Gap of an XYZ ferromagnet at its factorizing field on the square lattice with diagonals

Spins ½ sit on the square lattice with diagonals (each site has 4 axial bonds and 4 diagonal bonds). H sums a term h over the bonds: P + (2/3)Q on axial bonds and 2P + (4/3)Q on diagonal bonds, where P projects on |↑↑⟩ − 2|↓↓⟩ and Q on the singlet. Bound the least nonzero level Δ in the limit of large tori.

All bounds are rounded outwards (lower ones down, upper ones up). The percentage width comes from the printed bounds.

In Pauli matrices, h = 5/12 − (11/30)XX′ + (1/30)YY′ + (1/12)ZZ′ − (3/20)(Z + Z′) on axial bonds and h = 5/6 − (11/15)XX′ + (1/15)YY′ + (1/6)ZZ′ − (3/10)(Z + Z′) on diagonal bonds. The two uniform products of |↑⟩ ± (√2/2)|↓⟩ have zero energy, and overlap by 1/3 per site.

Upper bounds. Call one ground state's spin 0 and the orthogonal spin 1. Then h on axial bonds gives 01 the energy 11/15 and 11 the energy 1/5, with amplitude 1/15 for 01 ↔ 10 and −√2/5 for 01 ↔ 11; h on diagonal bonds gives 01 the energy 22/15 and 11 the energy 2/5, with amplitude 2/15 for 01 ↔ 10 and −2√2/5 for 01 ↔ 11. Waves of a few flips become orthogonal to both ground states on large tori. One flip spread evenly over all sites costs 4 × 4/5 + 4 × 8/5 = 48/5. The normalized uniform waves of one flip, two on axial bonds and two on diagonal bonds have the matrix [[48/5,−4/5,−8/5], [−4/5,253/15,4/15], [−8/5,4/15,226/15]], whose lowest level gives Δ ≤ 9.11. The best one-flip Bloch wave found gives Δ ≤ 8.267. Bloch waves of all configurations within 1, 2 moves of one flip (5, 33 per cell, 0.04 s) give 8.228, 8.226, and 99.5% of the best one's weight is on single flips. Allowing up to 4 moves gains nothing in the first 4 digits.

Lower bounds come from H² ≥ γH. In H², products of disjoint bonds are ≥ 0, and adjacent ones obey {h,h′} ≥ −c(h + h′), with c set by the worse parity sector of three spins:
axial then axial, on ↓↑↑, ↑↓↑, ↑↑↓, ↓↓↓: h + h′ = [[8,−5,0,−6], [−5,10,−5,0], [0,−5,8,−6], [−6,0,−6,24]]/15, {h,h′} = [[30,−40,61,−102], [−40,50,−40,60], [61,−40,30,−102], [−102,60,−102,288]]/225, c = 31/120
axial then diagonal, on ↓↑↑, ↑↓↑, ↑↑↓, ↓↓↓: h + h′ = [[11,−5,0,−12], [−5,15,−10,0], [0,−10,13,−6], [−12,0,−6,36]]/15, {h,h′} = [[60,−80,122,−204], [−80,100,−80,120], [122,−80,60,−204], [−204,120,−204,576]]/225, c = 0.3664 ≤ 0.367
diagonal then diagonal, on ↓↑↑, ↑↓↑, ↑↑↓, ↓↓↓: h + h′ = [[16,−10,0,−12], [−10,20,−10,0], [0,−10,16,−12], [−12,0,−12,48]]/15, {h,h′} = [[120,−160,244,−408], [−160,200,−160,240], [244,−160,120,−408], [−408,240,−408,1152]]/225, c = 31/60
Also (2/3)h ≤ h² ≤ h on axial bonds and (4/3)h ≤ h² ≤ 2h on diagonal bonds. So the weakest bonds, the diagonal ones, are left with γ = 4/3 − 8 × 0.367 − 6 × 31/60 ≈ −4.7, which proves nothing.

Knabe's argument squares the star of bonds at each site, which counts each adjacent pair once and each h² twice. The star of 8 has gap ≥ 0.719. Then the weakest bonds, the diagonal ones, are left with γ = 0.719 + 0.719 − 2 ≈ −0.56, which proves nothing.
The triangles of bonds have gap (36 − √282)/15 ≥ 1.28. Square each instead, correct the count of h², and pay c for the adjacent pairs left over. Then the weakest bonds, the diagonal ones, are left with γ = 2 × 1.28 − 2 − 4 × 0.367 − 6 × 31/60 ≈ −4.0, which proves nothing.

A semidefinite program instead splits H² − γH, sharing out its nearby products and each P and Q among clusters so that every cluster's operator is ≥ 0:
clusters added | shapes so far | unknown weights | Δ ≥ | seconds
three connected sites | 5 | 14 | fails (≈ −0.79) | 0.02
a site with its neighbours and all their mutual bonds | 6 | 53 | 7.16 | 7
loops of 3 and 4 sites | 7 | 57 | 7.16 | 6
all connected sets of 4 | 28 | 240 | 7.16 | 7
all connected sets of 5 | 122 | 1767 | 8.10 | 15
two loops with a common bond, up to 7 sites | 123 | 1781 | 8.184 | 20
Without the products of disjoint bonds, the last row would give 2.42.

So 8.184 ≤ Δ ≤ 8.226, a width of 0.51% of the upper bound.